The ground-state spin of Fe₆ as a sulfide-bridged octahedron

Sites 1, 2, 3 are Fe³⁺ (s = 5/2); sites 4, 5, 6 are Fe²⁺ (s = 2). H = Σ J Sᵢ·Sⱼ over 12 bonds (model values, cm⁻¹):
J = 200 on 1–2, 1–3, 2–3
J = 100 on 1–5, 1–6, 2–4, 2–6, 3–4, 3–5, 4–5, 4–6, 5–6
Without diagonalizing, which total spin from 1/2 to 27/2 has the least energy E(S)? M is the total Sᶻ.

Bounds are rounded outwards (lower ones down, upper ones up). Differences and the percentage come from the printed bounds.

Lieb–Mattis fails on the loop 1–2–3–1, with its 3 antiferromagnetic bonds. A best collinear state turns 2, 5 down and frustrates 1–3, 1–6, 3–4, 4–6, for an energy −7950 + 2×2650 = −2650 and |M| = 9/2. Others tie with it at |M| = 1/2.

S(A) sums the spins on the sites A, and a ⊗ b → c gives the sizes of two spins and of their sum. In a coupled state Sᵢ acts as gᵢS(A) (projection theorem), with g = 1 at first. Joining A to B adds the energy K times the product S(A)·S(B), where K = Σ J gᵢgⱼ over the bonds between them:
  Align S(1,4) to 9/2: g = 4/9 for s = 2 and 5/9 for s = 5/2.
  Align S(2,5) to 9/2: g = 4/9 for s = 2 and 5/9 for s = 5/2.
  Align S(3,6) to 9/2: g = 4/9 for s = 2 and 5/9 for s = 5/2.
  S(1,4) with S(2,5), 9/2 ⊗ 9/2 → 5: product (30 − 24.75 − 24.75)/2 = −9.75, K = 200×(5/9)×(5/9) + 2×100×(4/9)×(5/9) + 100×(4/9)×(4/9) = 10600/81, energy −34450/27; g scales by 1/2 and 1/2.
  S(1,2,4,5) with S(3,6), 5 ⊗ 9/2 → 1/2: product (0.75 − 30 − 24.75)/2 = −27, K = 2×200×(5/18)×(5/9) + 2×100×(5/18)×(4/9) + 2×100×(2/9)×(5/9) + 2×100×(2/9)×(4/9) = 10600/81, energy −10600/3.
So min E ≤ −34450/27 − 10600/3 < −4809.2, with S = 1/2. A matrix-product state certifies E(1/2) ≤ −4832.7. Any sector with a lower bound above that is out.

Split H − 500M into solvable pieces, whose minima add up to a lower bound. M′ is a piece's own M:
  50 S(1,2,3)² − 100M′ is least at spin 1/2: 50×0.75 − 100×(1/2) = −12.5
  50 S(1,2,6)² − 200M′ is least at spin 1: 50×2 − 200×1 = −100; likewise S(1,3,5)² and S(2,3,4)²
  50 S(4,5,6)² − 300M′ is least at spin 2: 50×6 − 300×2 = −300
Bonds in several pieces get their full J: 2×100 = 200 on 1–2 (and bonds equivalent by symmetry). The pieces' fields total 2×200 + 100 = 500 on 1, 2, 3; 300 + 200 = 500 on 4, 5, 6. Subtract the squares' s(s+1) terms, 5737.5. The sum is −12.5 − 3×100 − 300 − 5737.5 = −6350, so at M = S, E(S) ≥ −6350 + 500S. That reaches −4832.7 at S ≈ 3.03, and excludes S ≥ 7/2.

A moment bound minimizes ⟨H⟩ requiring only ⟨O†O⟩ ≥ 0 for spin polynomials O of a given degree (at degree 3, scalars and vectors on connected sites), and that S² acts as S(S+1) in the moments used. Optimality adds two facts about a sector's lowest state: ⟨[H, Sᵢ·Sⱼ×Sₖ]⟩ = 0, and ⟨[O, [H, O]]⟩ ≥ 0 for O = Σ c Sᵢ·Sⱼ. Certified bounds on E(S) (costs are for S = 1/2), with a dash where one wasn't run:
S | multiplets | degree 1 (4 moments, <0.1 s) ≥ | degree 2 (30, <0.1 s) ≥ | + optimality (30, 0.1 s) ≥ | + degree 3 (154, 0.9 s) ≥ | trial ≤
1/2 | 160 | −5654.8 | −4844.5 | −4843.7 | −4834.3 | −4832.7
3/2 | 293 | −5478.9 | −4671.9 | −4671.3 | −4659.0 | −4657.3
5/2 | 381 | −5185.0 | −4382.7 | – | – | –
At S = 1/2 the degree 3 minimization didn't converge, so that bound holds but may be needlessly low.
The spins not listed are already excluded.

Degree 1 removes none; degree 2 removes S = 3/2 and 5/2. E(1/2) is enclosed to 1.6 cm⁻¹ (0.033% of 4832.7). So the ground state has S = 1/2. The lowest level of another spin lies between −4659 + 4832.7 = 173.7 and −4657.3 + 4834.3 = 177 cm⁻¹ higher.

Uncertified, symmetrized ⟨Sᵢ·Sⱼ⟩ at S = 1/2 in the last relaxation (trial state in brackets), for one bond of each symmetry class: −3.92 (−3.92) on 1–2, −2.88 (−2.88) on 1–5, −2.51 (−2.51) on 4–5.